Pairing of 10 active protons in the orbits above ¹³²Sn: quasi-spin bounds

Above a frozen core, the model keeps four levels (g7/2, d5/2, d3/2, h11/2) at ε = 0, 1, 2.4, 2.8 MeV, with room for Ω = 4, 3, 2, 6 time-reversed pairs. All 10 protons are paired (seniority 0). With p_j pairs in level j, and S₊ = Σ S_j₊ creating a pair in any state,
H = 2 p₂ + 4.8 p₃ + 5.6 p₄ − G S₊S₋, G = 0.5 MeV.
Bound the lowest energy E in this sector.

Bounds are rounded outwards (lower ones down, upper ones up), and the terms that go into them to the safe side. Gaps come from the printed numbers, unless stated otherwise.

The levels are quasi-spins 2, 3/2, 1, 3, with S_j₊S_j₋ = p_j(Ω_j − p_j + 1). The Fermi sea p = (4, 1, 0, 0) gives E ≤ 2 − 0.5·(4·1 + 1·3) = −1.5. The total quasi-spin is ≤ 15/2, so its Casimir gives S₊S₋ ≤ 5·11 = 55 and E ≥ 2 − 0.5·55 = −25.5. The state φ that attains 55 fills each level to 1/3, and has energy (1/3)·49.2 − 27.5 ≤ −11.10.

Pair vibrations (RPA). Close the lowest level, with four pairs and energy 0. Let b = S_j₋/√Ω_j above and S_j₊/√Ω_j below. Then b†b is at most the number of excitations and [b, b†] ≤ 1, so Bogoliubov's sum of squares for true bosons, if stable, still bounds H from below. Give the bosons the coupling 0.11, and bound the other 0.39 of G by the Casimir. The modes solve
4/z + 3/(2 − z) + 2/(4.8 − z) + 6/(5.6 − z) = 1/0.11.
At z = 1.233 the left side is at most 3.2442 + 3.9114 + 0.5607 + 1.3740 < 1/0.11, so this chemical potential is stable, and the root below that is ≤ 0.848. Its shift from the closed level gives the zero-point energy, and the extra pair counts at the chemical potential, so E ≥ 0 + 1.233 − (0.848 − 0) − 0.39·55 ≥ −21.07.

Cauchy–Schwarz. With weights w = 0.3, 0.22, 0.17, 0.31 of sum 1, S₊S₋ ≤ Σ S_j₊S_j₋/w_j, so H ≥ Σ f_j(p_j) with convex f_j:
f₁ = −(0.5/0.3) p(5 − p), increments −6.67, −3.33, 0, 3.33
f₂ = 2 p − (0.5/0.22) p(4 − p), increments −4.82, −0.27, 4.27
f₃ = 4.8 p − (0.5/0.17) p(3 − p), increments −1.08, 4.80
f₄ = 5.6 p − (0.5/0.31) p(7 − p), increments −4.08, −0.85, 2.37, 5.60, 8.83, 12.05
The 5 smallest increments end at −1.08 (next: −0.85) and give p = (2, 1, 1, 1), so E ≥ −10 − 4.819 − 1.083 − 4.078 ≥ −19.98.

Barta. No off-diagonal element of H is positive, so E is at least the least local energy Hψ/ψ of any ψ > 0. With the amplitude Π x_j^p_j on each placement of the 5 pairs, Hψ/ψ = Σ 2ε_j p_j − G[5 + (Σ p_j/x_j)(Σ (Ω_j − p_j) x_j)]. For x = 1, 0.708, 0.511, 0.473, the five lowest of the 41 fillings p and the highest are
(0, 0, 2, 3): 26.4 − 0.5·(5 + 10.257·7.543) ≥ −14.79
(4, 1, 0, 0): 2 − 0.5·(5 + 5.413·5.276) ≥ −14.78
(2, 3, 0, 0): 6 − 0.5·(5 + 6.238·5.86) ≥ −14.78
(0, 0, 1, 4): 27.2 − 0.5·(5 + 10.414·7.581) ≥ −14.78
(0, 0, 0, 5): 28 − 0.5·(5 + 10.5709·7.619) ≥ −14.77
(2, 0, 0, 3): 16.8 − 0.5·(5 + 8.343·6.565) ≥ −13.09
So E ≥ −14.79.

Two-level pieces. Write H as a sum of three pieces, each with one step of the spectrum and a share of G, so that E is at least the sum of their minima. With q pairs above level k, a piece is tridiagonal in q, for two quasi-spins that Perron–Frobenius makes maximal.
k | piece | quasi-spins | q | lowest ≥
1 | 2 q − 0.18 S₊S₋ | 2, 11/2 | 1 to 5 | −3.709
2 | 2.8 q − 0.255 S₊S₋ | 7/2, 4 | 0 to 5 | −8.382
3 | 0.8 q − 0.065 S₊S₋ | 9/2, 3 | 0 to 5 | −2.485
Piece 1 has diagonal (−0.7, −0.68, 0.06, 1.52, 3.7) and off-diagonal −0.18·(√80, √162, √192, √140). Shifted by 3.709, its pivots are 3.01, 2.17, 1.35, 0.612, 0.0028 > 0.
Piece 2 has diagonal (−3.825, −3.32, −1.795, 0.75, 4.315, 8.9) and off-diagonal −0.255·(√120, √224, √270, √240, √140). Shifted by 8.382, its pivots are 4.56, 3.35, 2.24, 1.29, 0.594, 2.0 > 0.
Piece 3 has diagonal (−1.625, −1.15, −0.415, 0.58, 1.835, 3.35) and off-diagonal −0.065·(√150, √240, √252, √192, √90). Shifted by 2.485, its pivots are 0.860, 0.598, 0.375, 0.223, 0.676, 5.3 > 0.
Summing all three, E ≥ −14.58.

The projected BCS state (S₁₊ + 0.74 S₂₊ + 0.51 S₃₊ + 0.46 S₄₊)⁵|0⟩/5! has a squared norm of about 64.7, the t⁵ coefficient of (1 + t)⁴ (1 + 0.5476 t)³ (1 + 0.2601 t)² (1 + 0.2116 t)⁶. It has ⟨p⟩ ≈ 2.23, 1.18, 0.452, 1.14 and, from unrounded values, Σ 2ε_j⟨p_j⟩ ≤ 10.92051 and ⟨S₊S₋⟩ ≥ 49.53567, so E ≤ 10.92051 − 0.5·49.53567 ≤ −13.8473. Barta's least and greatest local energies Hψ/ψ for a converged ψ > 0 (41 components, 10 ms) give −13.8522 ≤ E ≤ −13.8521, with ⟨p⟩ ≈ 2.23, 1.19, 0.445, 1.14. That upper bound is a gain of 12.3521 MeV on the sea, of which this projected state misses 0.039%.

The column G = 0.5 gives the gap from each lower bound above to −13.8521, as a share of that gain. The other two use their own gains, and retuned, unrounded bounds.
method | G = 0.125 | G = 0.5 | G = 2 | time
Casimir | 1049% | 94% | 17% | <1 ms
bosons | 200% | 58% | 11% | 60 ms
Cauchy–Schwarz | 163% | 50% | 31% | 30 ms
Barta | 133% | 7.6% | 0.31% | 20 ms
two-level pieces | 175% | 5.9% | 0.22% | 20 ms